Moment hierarchy for the transverse-field Ising antiferromagnet on the triangle-decorated square-octagon lattice, J = (1, 1, 1, 1), h = 1.5

Spins 1/2 with Pauli matrices X, Y, Z sit on the infinite square-octagon lattice with an extra site joined to both ends of every bond. Its 2D cell has ten sites (A1 to A4, B1 to B4, C1, C2), and A4(0,−1) is A4 shifted by (0,−1) cells. Each cell's 18 bonds form four symmetry classes:
class 1, J₁ = 1: A1–A2, A1–A3, A2–A4, A3–A4 (original bonds, making squares)
class 2, J₂ = 1: A1–B1, A1–B4, A2–B1, A2–B3, A3–B2, A3–B4, A4–B2, A4–B3 (making octagons)
class 3, J₃ = 1: A1–A4(0,−1), A2–A3(−1,0) (original bonds, making dimers)
class 4, J₄ = 1: A1–C1, A2–C2, A3–C2(1,0), A4–C1(0,1) (making three-site paths)
H = Σ J ZᵢZⱼ − h Σ Xᵢ counts each bond once, with h = 1.5. Bound the ground-state energy per site, e.

Bounds and proved ranges are rounded outwards (lower ends down, upper ends up), and a tiny safety margin can shift even round values. Gaps and percentages come from the printed numbers.

Let z₁, z₂, z₃, z₄ be the means of ⟨ZZ⟩ over each class and x(A), x(B), x(C) those of ⟨X⟩ over each letter's sites. Then e = 0.4 z₁ + 0.8 z₂ + 0.2 z₃ + 0.4 z₄ − 0.6 x(A) − 0.6 x(B) − 0.3 x(C). Squares give a first bound. Products are symmetrized, so that anticommuting strings cancel, and a string outside H is bounded by ±1.
Call A1 site 0 and A2, A3, B1, B4, A4(0,−1), C1 sites 1 to 6, with T₁ = Z₀Z₁+Z₀Z₂, T₂ = Z₀Z₃+Z₀Z₄, T₃ = Z₀Z₅, T₄ = Z₀Z₆ and T₅ = X₀. For V = −1.18 − 0.16 T₁ − 0.02 T₂ − 0.27 T₃ − 0.18 T₄ + T₅,
  0 ≤ V² = 1.3924 + 0.3776 T₁ + 0.0472 T₂ + 0.6372 T₃ + 0.4248 T₄ − 2.36 T₅ + 0.0256 T₁² + 0.0064 T₁T₂ + 0.0864 T₁T₃ + 0.0576 T₁T₄ − 0.32 T₁T₅ + 0.0004 T₂² + 0.0108 T₂T₃ + 0.0072 T₂T₄ − 0.04 T₂T₅ + 0.0729 T₃² + 0.0972 T₃T₄ − 0.54 T₃T₅ + 0.0324 T₄² − 0.36 T₄T₅ + T₅².
On average T₁ = 2z₁, T₂ = 2z₂, T₃ = z₃, T₄ = z₄, T₅ = x(A), T₁² ≤ 4, T₁T₂ ≤ 2 + 2z₂, T₁T₃ ≤ 2, T₁T₄ ≤ 2, T₁T₅ = 0, T₂² ≤ 4, T₂T₃ ≤ 2, T₂T₄ ≤ 2, T₂T₅ = 0, T₃² = 1, T₃T₄ = z₄, T₃T₅ = 0, T₄² = 1, T₄T₅ = 0 and T₅² = 1, so 0.7552 z₁ + 0.1072 z₂ + 0.6372 z₃ + 0.522 z₄ − 2.36 x(A) ≥ −2.9385.
Call B1 site 0 and A1, A2 sites 1 to 2, with T₁ = Z₀Z₁+Z₀Z₂ and T₂ = X₀. For V = −1.18 − 0.64 T₁ + T₂,
  0 ≤ V² = 1.3924 + 1.5104 T₁ − 2.36 T₂ + 0.4096 T₁² − 1.28 T₁T₂ + T₂².
On average T₁ = 2z₂, T₂ = x(B), T₁² = 2 + 2z₁, T₁T₂ = 0 and T₂² = 1, so 0.8192 z₁ + 3.0208 z₂ − 2.36 x(B) ≥ −3.2116.
Call C1 site 0 and A1, A4(0,−1) sites 1 to 2, with T₁ = Z₀Z₁+Z₀Z₂ and T₂ = X₀. For V = −1.09 − 0.41 T₁ + T₂,
  0 ≤ V² = 1.1881 + 0.8938 T₁ − 2.18 T₂ + 0.1681 T₁² − 0.82 T₁T₂ + T₂².
On average T₁ = 2z₄, T₂ = x(C), T₁² = 2 + 2z₃, T₁T₂ = 0 and T₂² = 1, so 0.3362 z₃ + 1.7876 z₄ − 2.18 x(C) ≥ −2.5243.
Multiplying by 0.2539, 15/59 and 0.1376 and adding gives e ≥ −1.90994 + R, with the remainder R = −0.00002 z₁ + 0.00479 z₂ − 0.00805 z₃ + 0.0215 z₄ − 0.0008 x(A) − 0.00004 x(C) (rounded away from zero). Since z₁ ≤ 1, z₂ ≥ −1, z₃ ≤ 1, z₄ ≥ −1, x(A) ≤ 1 and x(C) ≤ 1, R ≥ −0.0352. So e ≥ −1.9452.

Any state bounds e from above. These repeat a unit along the given cell vectors, perhaps with commuting or disjoint gates on top, so that interval arithmetic can evaluate them on the infinite lattice.
optimized unit | repeated by | e ≤
20 unentangled spins | (1,1) (1,−1) | −1.65 + 10⁻⁶
20 spins with 36 commuting gates exp(−iθSᶻSᶻ), one a bond, in local axes | (1,1) (1,−1) | −1.7037
one 11-site and one 9-site cluster | (1,1) (1,−1) | −1.6975
one 10-site cluster joined by two 4-site gates | (1,0) (0,1) | −1.7230

The matrix ⟨P†Q⟩ over any list of operators is positive semidefinite in every state. A ground state averaged over symmetries keeps its energy, so entries can be equated under translations and 8 point operations, and many vanish or coincide by spin symmetries and time reversal. Optimizing over the remaining entries, or moments, is a semidefinite program, whose dual certificate is verified in interval arithmetic. Lists are centred on A1, B1 and C1, with 1 included, and reach is the sum of an operator's sites' distances from the centre, in bonds. For example, with A1, A2, B1, A4(0,−1) as sites 0 to 3, the matrix's real part includes
P \ Q | Z₀ | Z₁ | Z₂ | Z₃ | iY₀
Z₀ | 1 | z₁ | z₂ | z₃ | x(A)
Z₁ | z₁ | 1 | z₂ | ⟨Z₁Z₃⟩ | 0
Z₂ | z₂ | z₂ | 1 | ⟨Z₂Z₃⟩ | 0
Z₃ | z₃ | ⟨Z₁Z₃⟩ | ⟨Z₂Z₃⟩ | 1 | 0
iY₀ | x(A) | 0 | 0 | 0 | 1

rung | operators added (how many at each centre) | moments | e ≥ | relative gap to −1.7230 | seconds
1 | X, Y, Z to reach 1 (21+9+9); H's own bond strings to reach 1 (6+2+2) | 52 | −1.7826 | 3.5% | <0.1
2 | X, Y, Z to reach 3 (105+72+75); H's own bond strings to reach 4 (27+16+15) | 532 | −1.7626 | 2.3% | 0.2
3 | other Pauli strings on bonds to reach 2 (72+24+24) | 1357 | −1.7336 | 0.62% | 1
4 | X, Y, Z to reach 4 (183+138+135); H's own bond strings to reach 6 (54+36+39); other Pauli strings on bonds to reach 4 (216+128+120) | 4224 | −1.7313 | 0.48% | 23

Starting from rung 3's −1.7336, each group of operators is either dropped or extended by one shell, and the extensions' gains were used to choose rung 4:
operators | e ≥ if dropped | next reach (how many) | moments | e ≥ if extended
X, Y, Z | −1.7510 | 4 (183+138+135) | 2038 | −1.7326
H's own bond strings | −1.7352 | 5 (45+30+31) | 1610 | −1.7336
other Pauli strings on bonds | −1.7626 | 3 (168+88+88) | 2423 | −1.7320
Dropping other Pauli strings on bonds costs most, 0.029 or 274% of that rung's gap. Of the extensions that were run, that of other Pauli strings on bonds gains most, 0.0016 or 15% of that rung's gap.

Rung 4 raises the −1.9452 worked out above to −1.7313, with a separate certificate that isn't printed. So −1.7313 ≤ e ≤ −1.7230, which is 0.0730 to 0.0813 below the unentangled state's −1.65. Diagonalizing 10 sites with periods (1,0) (0,1) gives an uncertified −1.7131, which the upper bound rules out for the infinite lattice. Minimizing and maximizing a mean under rung 3 and e ≤ −1.7230 bounds it too.
symmetry-averaged mean | rung 4, uncertified | best trial state | proved range
z₁ | −0.342 | −0.251 | −0.593 to −0.146
z₂ | −0.175 | −0.196 | −0.263 to −0.083
z₃ | −0.327 | −0.166 | not run
z₄ | −0.181 | −0.234 | not run
x(A) | 0.775 | 0.828 | not run
x(B) | 0.947 | 0.942 | not run
x(C) | 0.945 | 0.924 | 0.861 to 0.992
ZZ on A1–A4 (2 steps) | 0.252 | not run | −0.035 to 0.572
ZZ on A1–B2 (2 steps) | 0.035 | not run | −0.075 to 0.138
ZZ on A1–C1(0,1) (3 steps) | −0.033 | not run | −0.232 to 0.140
ZZ on A1–B1(1,0) (3 steps) | −0.017 | not run | not run
ZZ on A1–A4(1,−1) (4 steps) | 0.150 | not run | not run

At other values of h, rung 3 and a state with commuting gates, its repeating unit and angles chosen afresh for each row, give these bounds, beside some of the rung's uncertified means:
h | e ≥ | e ≤ | relative gap | x(A) | x(B) | x(C) | ZZ on A1–A4
0 | −0.6001 | −0.5999 | 0.033% | 0.00 | 0.00 | 0.00 | 0.14
0.5 | −0.9359 | −0.9234 | 1.4% | 0.37 | 0.94 | 0.94 | 0.75
1 | −1.3144 | −1.2910 | 1.8% | 0.58 | 0.94 | 0.94 | 0.53
2 | −2.1844 | −2.1662 | 0.84% | 0.87 | 0.96 | 0.96 | 0.14
2.5 | −2.6526 | −2.6413 | 0.43% | 0.91 | 0.97 | 0.97 | 0.09
3.5 | −3.6137 | −3.6084 | 0.15% | 0.95 | 0.98 | 0.98 | 0.04